Do 4pσ and 4dσ cross in NaLi¹³⁺?

An electron in ℝ³ has H = −½Δ − 11/r_A − 3/r_B in atomic units, with A and B fixed R apart. In ξ = (r_A+r_B)/R and η = (r_B−r_A)/R, the level 4pσ has axial angular momentum m = 0, 2 nodes in ξ and one node in η, and 4dσ has m = 0, one node in ξ and 2 nodes in η (the names are those of the united atom). Are their energies E(R) ever equal?

Bounds are rounded outwards (lower ones down, upper ones up). The column "apart by at least" and the percentage come from the printed bounds.

4pσ starts from charge 14's 4p as −49/8 − (539/40)R². 3sσ and 4pσ never cross, so at large R they end at −121/18 (n = 3 on A) and −121/32 (n = 4 on A), 4pσ with parabolic numbers n₁ = 2, n₂ = 1. There it is about −121/32 − 3/R + 18/(11R²).
4dσ starts from charge 14's 4d as −49/8 − (77/40)R². 2sσ, 3pσ and 4dσ never cross, so at large R they end at −121/8 (n = 2 on A), −121/18 (n = 3 on A) and −121/32 (n = 4 on A), 4dσ with parabolic numbers n₁ = 1, n₂ = 2. There it is about −121/32 − 3/R − 18/(11R²).
These series put 4pσ lower at small R and 4dσ lower at large R.

With E = −2p²/R², 2r_Ar_B(H−E) is the sum of X = −∂(ξ²−1)∂ + p²(ξ²−1) − 14Rξ on ξ > 1 and Y = −∂(1−η²)∂ + p²(1−η²) − 8Rη on |η| < 1. 4pσ pairs X's third eigenvalue α with Y's second β, and 4dσ the second with the third. As α + β grows with p and vanishes at the level, a level is above a trial energy exactly when its α + β > 0 there. On Laguerre and Legendre series, X and Y are diagonal plus a sum of squares. Dropping the squares beyond a cut gives exact floors under α and β, and zeroing the coefficients beyond it gives ceilings.
At R = 0.25 and p = 0.445, 4pσ has α ≤ −2.44 and β ≤ 2.39, so α + β ≤ −0.05; 4dσ has α ≥ −6.10 and β ≥ 6.19, so α + β ≥ 0.09. So 4pσ < −2(0.445/0.25)² < 4dσ.
At R = 0.4 and p = 0.71, 4pσ has α ≥ −2.71 and β ≥ 2.80, so α + β ≥ 0.09; 4dσ has α ≤ −6.7 and β ≤ 6.5, so α + β ≤ −0.2. So 4dσ < −2(0.71/0.4)² < 4pσ.
Hence they cross between 0.25 and 0.4. At 0.4, cuts at N Laguerre and L Legendre terms give:
N | L | 4dσ | 4pσ | apart by at least | time
4 | 4 | [−6.78, −6.51] | [−6.86, −6.23] | overlap | 6 ms
5 | 4 | [−6.78, −6.51] | [−6.26, −6.23] | 0.25 | 5 ms
5 | 6 | [−6.535, −6.534] | [−6.233, −6.232] | 0.301 | 5 ms

Bisecting [0.25, 0.4], with cuts that enclose each level to 1/30 of their difference before rounding:
R | 4pσ | 4dσ | lower | N, L (each the larger of the two levels')
0.3 | [−6.364, −6.362] | [−6.341, −6.340] | 4pσ | 6, 6
0.35 | [−6.31, −6.30] | [−6.44, −6.43] | 4dσ | 6, 6
0.32 | [−6.343, −6.341] | [−6.375, −6.374] | 4dσ | 6, 6
0.31 | [−6.3529, −6.3528] | [−6.3573, −6.3572] | 4dσ | 6, 6
0.305 | [−6.3582, −6.3579] | [−6.3488, −6.3485] | 4pσ | 6, 6
0.308 | [−6.3550, −6.3549] | [−6.3539, −6.3538] | 4pσ | 6, 7
0.309 | [−6.3539, −6.3538] | [−6.3556, −6.3555] | 4dσ | 6, 6
A crossing lies in [0.308, 0.309], a range of 0.32%. The product RE falls as R grows, by the virial theorem, so the energy there is between 0.309×(−6.3539)/0.308 ≥ −6.375 and 0.308×(−6.3549)/0.309 ≤ −6.334, using long cuts for 4pσ's floor at 0.309 and its ceiling at 0.308.

There, uncertified, 4pσ has kinetic energy 6.03, ⟨ξ⟩ = 3.48 and ⟨η⟩ = −0.22 in its eigenfunctions of X and Y, and 4dσ has 6.88, 4.22 and −0.12, so the slopes differ by 0.85/0.308 ≈ 2.8. Both have m = 0, yet the non-crossing rule fails, because α is a further conserved quantity: about −2.55 for 4pσ and −6.29 for 4dσ.

Since RE falls, on a stretch [x, y] the difference 4pσ − 4dσ is at least (y × 4pσ's floor at y − x × 4dσ's ceiling at x)/y:
on [0.68, 0.8], (0.68×6.9 − 0.8×5.7)/0.8 ≥ 0.165;
on [0.593, 0.68], (0.593×6.9 − 0.68×5.9)/0.68 ≥ 0.117;
on [0.533, 0.593], (0.533×6.81 − 0.593×5.94)/0.593 ≥ 0.180;
on [0.49, 0.533], (0.49×6.72 − 0.533×6.03)/0.533 ≥ 0.147;
on [0.458, 0.49], (0.458×6.66 − 0.49×6.1)/0.49 ≥ 0.125;
on [0.434, 0.458], (0.434×6.6 − 0.458×6.15)/0.458 ≥ 0.104;
on [0.415, 0.434], (0.415×6.56 − 0.434×6.18)/0.434 ≥ 0.0928;
on [0.4, 0.415], (0.4×6.53 − 0.415×6.21)/0.415 ≥ 0.0839.
That excludes a crossing from 0.4 to 0.8.